Temple's inequality by Wick ordering in three dimensions

(a) A particle in three dimensions has H = −∇² + V with V = x⁴/10 + x²z²/10 + x² + xy + y² + z² (ħ²/2m = 1). E₀ is its lowest energy. Enclose E₀ from the mean and variance of H in a Gaussian.
(b) As in (a), with V = x⁴/10 + x²z²/10 + x² + xy + y² + 4z².

Bounds are rounded outwards (lower ones down, upper ones up), and energy variances are rounded up. Gaps and percentages come from the rounded numbers as printed.

(a) The ground state is unchanged by every reversal of coordinates that keeps V; let E₁ be the next such level. With V₀ = 9x²/16 + 9y²/16 + z²,
  V − V₀ = (1/10)(x² − 55/48)² + x²z²/10 + (2/3)(x + 3y/4)² + y²/16 − 605/4608
V₀'s first such excited state is the one that grows as x² times its Gaussian, at 3/4 + 3/4 + 1 + 3/2 + 3/2 = 11/2, so E₁ ≥ 11/2 − 605/4608 > 53/10 = ρ. If E₁ ≥ ρ, then (H − E₀)(H − ρ) ≥ 0, so a state of mean energy η < ρ and variance σ² gives Temple's bounds η − σ²/(ρ − η) ≤ E₀ ≤ η.

If a Gaussian φ² gives x the variance α, the Wick powers :x²: = x² − α, :x³: = x³ − 3αx and :x⁴: = x⁴ − 6αx² + 3α² are orthogonal, with ⟨(:xⁿ:)²⟩ = n!αⁿ. Mixed powers are their products. In them, the constant term of Hφ/φ is η and the rest gives σ².

Take φ = e^(−x²/2 − y²/2 − z²/2), with variances (1/2, 1/2, 1/2). Then
  Hφ/φ = x⁴/10 + x²z²/10 + xy + 3
    = (1/10):x⁴: + (1/10):x²z²: + (7/20):x²: + :xy: + (1/20):z²: + 31/10
  σ² = (1/10)²(3/2) + (1/10)²(1/4) + (7/20)²(1/2) + (1/4) + (1/20)²(1/2) ≤ 0.33
with 76% of that from :xy:. So η = 31/10 and E₀ ≥ 31/10 − 0.33/(53/10 − 31/10) = 59/20 = 2.95.

Take φ = e^(−3x²/5 − y²/2 − z²/2), with variances (5/12, 1/2, 1/2). Then
  Hφ/φ = x⁴/10 + x²z²/10 − 11x²/25 + xy + 16/5
    = (1/10):x⁴: + (1/10):x²z²: − (7/50):x²: + :xy: + (1/24):z²: + 1483/480
  σ² = (1/10)²(625/864) + (1/10)²(25/144) + (7/50)²(25/72) + (5/24) + (1/24)²(1/2) ≤ 0.225
with 93% of that from :xy:. So η = 1483/480 and E₀ ≥ 1483/480 − 0.225/(53/10 − 1483/480) > 2.987.

So 2.987 ≤ E₀ ≤ 3.090, a gap of 3.4% of the zero-point energy. Numerically (uncertified) E₀ ≈ 3.0326. On the same scale the lower bounds 2.950 and 2.987 miss it by 2.7% and 1.5%, and the upper bounds 3.100 and 3.090 by 2.2% and 1.9%.

(b) With V₀ = 9x²/16 + 9y²/16 + 4z²,
  V − V₀ = (1/10)(x² − 55/48)² + x²z²/10 + (2/3)(x + 3y/4)² + y²/16 − 605/4608
V₀'s first such excited state is the one that grows as x² times its Gaussian, at 3/4 + 3/4 + 2 + 3/2 + 3/2 = 13/2, so E₁ ≥ 13/2 − 605/4608 > 63/10 = ρ.

Take φ = e^(−x²/2 − y²/2 − z²), with variances (1/2, 1/2, 1/4). Then
  Hφ/φ = x⁴/10 + x²z²/10 + xy + 4
    = (1/10):x⁴: + (1/10):x²z²: + (13/40):x²: + :xy: + (1/20):z²: + 327/80
  σ² = (1/10)²(3/2) + (1/10)²(1/16) + (13/40)²(1/2) + (1/4) + (1/20)²(1/8) ≤ 0.319
with 78% of that from :xy:. So η = 327/80 and E₀ ≥ 327/80 − 0.319/(63/10 − 327/80) > 3.943.

Take φ = e^(−3x²/5 − y²/2 − z²), with variances (5/12, 1/2, 1/4). Then
  Hφ/φ = x⁴/10 + x²z²/10 − 11x²/25 + xy + 21/5
    = (1/10):x⁴: + (1/10):x²z²: − (33/200):x²: + :xy: + (1/24):z²: + 979/240
  σ² = (1/10)²(625/864) + (1/10)²(25/576) + (33/200)²(25/72) + (5/24) + (1/24)²(1/8) ≤ 0.226
with 92% of that from :xy:. So η = 979/240 and E₀ ≥ 979/240 − 0.226/(63/10 − 979/240) > 3.977.

So 3.977 ≤ E₀ ≤ 4.080, a gap of 2.6% of the zero-point energy. Numerically (uncertified) E₀ ≈ 4.0213. On the same scale the lower bounds 3.943 and 3.977 miss it by 1.9% and 1.1%, and the upper bounds 4.088 and 4.080 by 1.7% and 1.5%.